Temple and Schur bounds for Cu₅ as an open chain of 5

All 5 sites are Cu²⁺ (s = 1/2). H = Σ J Sᵢ·Sⱼ over 4 bonds (model values, cm⁻¹):
J = 25 on 2–3
J = 22 on 1–2
J = 20 on 3–4
J = 16 on 4–5
Bound E(S), the lowest energy of total spin S, and find the ground state's spin.

Bounds are rounded outwards (lower ones down, upper ones up), and the squared elements w and the terms of Schur's sum are rounded up. Errors and differences come from the printed numbers.

With S(…) summing spins, H is H₀ = 22 S(1,3)·S₂ + 16 S₄·S₅ plus V = 3 S₂·S₃ + 20 S₃·S₄. If S(1,3), S(1,2,3) and S(4,5) have spins a, b and c, H₀ has Kambe's levels ε = −11 a(a+1) + 11 b(b+1) + 8 c(c+1) − 20.25. Piece by piece,
  3 S₃·S(2,4) ≥ −3×(1/2)×(1 + 1) = −3
  17 S₃·S₄ ≥ −17×(1/2)×(1/2 + 1) = −12.75
Pairs in several pieces get their full J: 17 + 3 = 20 on 3–4. So V ≥ −3 − 12.75 = −15.75.

By Weyl, a sector's nth level is at least its nth ε − 15.75; ρ is this bound for n = 2. Its first Kambe state has ⟨H⟩ = η ≥ E, where each bond of V adds J × projection factors × the dot product of the groups it joins. V's squared elements w to other states follow from 6j symbols, and only nonzero ones are listed. Temple gives E ≥ η − Σw/(ρ − η) if η < ρ. The Schur complement gives E ≥ L if L < ρ and Σ w/(ε − 15.75 − L) ≤ η − L.

S = 1/2, 5 multiplets: (a, b, c) = (1, 1/2, 0) at ε = −34, (1, 1/2, 1) at −18, (0, 1/2, 0) at −12, (0, 1/2, 1) at 4, …
  η = −34 + 3×(1/2)×(−1) + 0 = −35.5, and ρ = −33.75.
  To (1, 1/2, 1) at −18: w = 20²×1/12 < 33.34
  To (0, 1/2, 0) at −12: w = 3²×3/16 = 1.6875
  To (0, 1/2, 1) at 4: w = 20²×1/16 = 25
  To (1, 3/2, 1) at 15: w = 20²×1/24 < 16.67
  Temple: E ≥ −35.5 − 76.6975/1.75 ≥ −79.33, worse than Weyl's −49.75.
  Schur: L = −41.3 works, as 33.34/7.55 + 1.6875/13.55 + 25/29.55 + 16.67/40.55 ≤ 4.416 + 0.125 + 0.847 + 0.412 = 5.8 ≤ 5.8.

S = 3/2, 4 multiplets: (a, b, c) = (1, 1/2, 1) at ε = −18, (1, 3/2, 0) at −1, (0, 1/2, 1) at 4, (1, 3/2, 1) at 15.
  η = −18 + 3×(1/2)×(−1) + 20×(2/3)×(1/2)×(1/2) = −97/6, between −16.167 and −16.166, and ρ = −16.75.
  To (1, 3/2, 0) at −1: w = 20²×1/48 < 8.334
  To (0, 1/2, 1) at 4: w = (3×3 + 20)²×1/48 < 17.53
  To (1, 3/2, 1) at 15: w = 20²×5/144 < 13.89
  Temple fails, as η ≥ ρ.
  Schur: L = −20.84 works, as 8.334/4.09 + 17.53/9.09 + 13.89/20.09 ≤ 2.038 + 1.929 + 0.692 = 4.659 ≤ 4.673.

Diagonalization certifies −39.452 ≤ E(1/2) ≤ −39.451. Errors from that upper end, relative to η − E ≈ −35.5 + 39.451 = 3.951, with Schur and Ritz keeping the lowest Kambe states exactly:
  Weyl: ≥ −49.75 (261%)
  Temple: ≥ −79.33 (1009%)
  1 state: ≥ −41.3 (47%), ≤ −35.5 (100%)
  2 states: ≥ −40.01 (14%), ≤ −38.25 (30%)
  3 states: ≥ −39.93 (12%), ≤ −38.29 (29%)
  4 states: ≥ −39.496 (1.1%), ≤ −39.26 (4.8%)
With the true second level, about −26.537, in place of ρ, Temple's formula would give −35.5 − 76.6975/8.963 ≈ −44.06, an error of 117%.

For other spins Weyl gives E(5/2) ≥ −0.75 from (1, 3/2, 1). So S = 1/2 is lowest, by between −20.84 + 39.451 = 18.611 and −16.166 + 39.452 = 23.286 cm⁻¹.